Barta's bound for the XXZ model on a 15-site fragment of the honeycomb lattice

For 15 spins 1/2, H = Σ (SᵢˣSⱼˣ + SᵢʸSⱼʸ + 2 SᵢᶻSⱼᶻ) over 17 bonds: 1–2, 1–4, 2–5, 3–6, 4–7, 5–6, 5–8, 6–9, 7–8, 7–10, 8–11, 9–12, 10–13, 11–12, 11–14, 12–15, 13–14. Bound the lowest energy E with total Sᶻ = 1/2, and the step from E to the lowest energy with Sᶻ = 3/2.

Bounds are rounded outwards (lower ones down, upper ones up) unless marked “about”, and the stars' minima are rounded down. Errors and the step's range come from the printed bounds.

Rotating the sublattice {2,4,6,8,10,12,14} by π about z (Marshall) makes every exchange element −1/2, so E ≥ min Hψ/ψ for any ψ > 0 on the 6435 configurations with 7 spins down. If a counts antiparallel bonds, ψ = 1 has Hψ/ψ = 8.5 − 1.5a. As a is at most 17 and averages 17×2×7×8/(15×14) = 136/15, −17 ≤ E ≤ −5.100.

Take ψ = tᵃ with t = 1.56. Exchanging an antiparallel bond's spins adds −½t^(the change in a) to the diagonal energy. The worst configuration at each a:
a | configurations | down spins of the worst | Hψ/ψ
17 | 1 | {2,4,6,8,10,12,14} | −8.5 − ½(6t⁻² + 6t⁻³ + 5t⁻⁴) ≥ −10.946
16 | 2 | {1,3,5,7,9,11,13} | −7.5 − ½(t⁻¹ + 6t⁻² + 5t⁻³ + 4t⁻⁴) ≥ −10.050
15 | 12 | {1,3,5,7,11,12,13} | −6.5 − ½(t + 2 + t⁻¹ + 6t⁻² + 3t⁻³ + 2t⁻⁴) ≥ −10.398
14 | 62 | {2,4,6,8,10,11,12} | −5.5 − ½(t³ + 2 + t⁻¹ + 5t⁻² + 4t⁻³ + t⁻⁴) ≥ −10.358
13 | 171 | {2,4,5,6,10,12,14} | −4.5 − ½(t⁴ + 2 + 4t⁻¹ + 5t⁻² + t⁻³) ≥ −10.903
12 | 463 | {1,3,7,8,9,11,13} | −3.5 − ½(t⁴ + 3 + 5t⁻¹ + 3t⁻²) ≥ −10.181
11 | 831 | {1,3,7,8,11,12,13} | −2.5 − ½(t⁴ + t² + 2t + 2 + 2t⁻¹ + 3t⁻²) ≥ −10.496
10 | 1150 | {1,5…9,13} | −1.5 − ½(t⁴ + t³ + t² + t + 1 + 2t⁻¹ + 3t⁻²) ≥ −10.114
9 | 1215 | {1,3,7,8,10,11,12} | −0.5 − ½(t⁴ + t³ + 2t² + 2t + 2 + t⁻²) ≥ −10.559
8 | 1083 | {1,7…12} | 0.5 − ½(t⁴ + 2t³ + 2t² + t + 1 + t⁻²) ≥ −10.177
7 | 810 | {3,4,6,7,9,10,14} | 1.5 − ½(2t⁴ + t³ + t² + t + 1 + t⁻²) ≥ −9.023
6 | 436 | {1,3,4,7,8,11,14} | 2.5 − ½(2t⁴ + t³ + 3t²) ≥ −8.972
5 | 153 | {1,2,5,8,11,13,14} | 3.5 − ½(3t⁴ + 2t²) ≥ −7.818
4 | 39 | {3,7,8,10,11,13,14} | 4.5 − ½(2t⁴ + t³ + t²) ≥ −4.538
3 | 7 | {1,2,4,5,7,8,10} | 5.5 − ½(2t⁴ + t²) ≥ −1.640
So E ≥ −10.946. Raising t worsens the row a = 13, and lowering it a = 17. Numerically, those values of a hold 7.7% and 56% of the true state's weight.

For comparison, a star of d bonds with Sᶻ = m has its lowest level at −Δ/4 − ½√((d+1)²/4 + (Δ² − 1)m²) if |m| ≤ (d − 1)/2, where Δ = 2 is the zz coupling. Its polarized states, at Δd/4, lie higher. H is the sum of the stars of 2 and 3 bonds around {2,4,6,8,10,12,14}, with the minima −0.5 − ½√(1.5² + 3×0.5²) and −0.5 − ½√(2² + 3×1²), so E ≥ −4×1.367 − 3×1.823 = −10.937.

The eigenvector certifies −9.98110 ≤ E ≤ −9.98109. Barta's and Rayleigh's bounds, each optimized, with parameters counted after symmetry and errors relative to that upper end:
  tᵃ (1 parameter): −10.927 (9.5%) and −9.245 (7.4%)
  a factor per bond and site (17 parameters, 0.1 s): −10.389 (4.1%) and −9.722 (2.6%)
  + pairs at distance 2 (31 parameters, 0.2 s): −10.287 (3.1%) and −9.905 (0.76%)
  + all pairs (56 parameters, 0.9 s): −10.158 (1.8%) and −9.933 (0.48%)
Rayleigh's best t is about 2.216, and at its unrounded value Barta's bound is about −37.6.

With 6 spins down, such functions give [−9.119, −8.73]. So by them alone the step lies between −9.119 + 9.933 = 0.814 and −8.73 + 10.158 = 1.428. That sector's eigenvector certifies [−8.77344, −8.77343], and the two eigenvectors narrow the difference to [1.20765, 1.20767].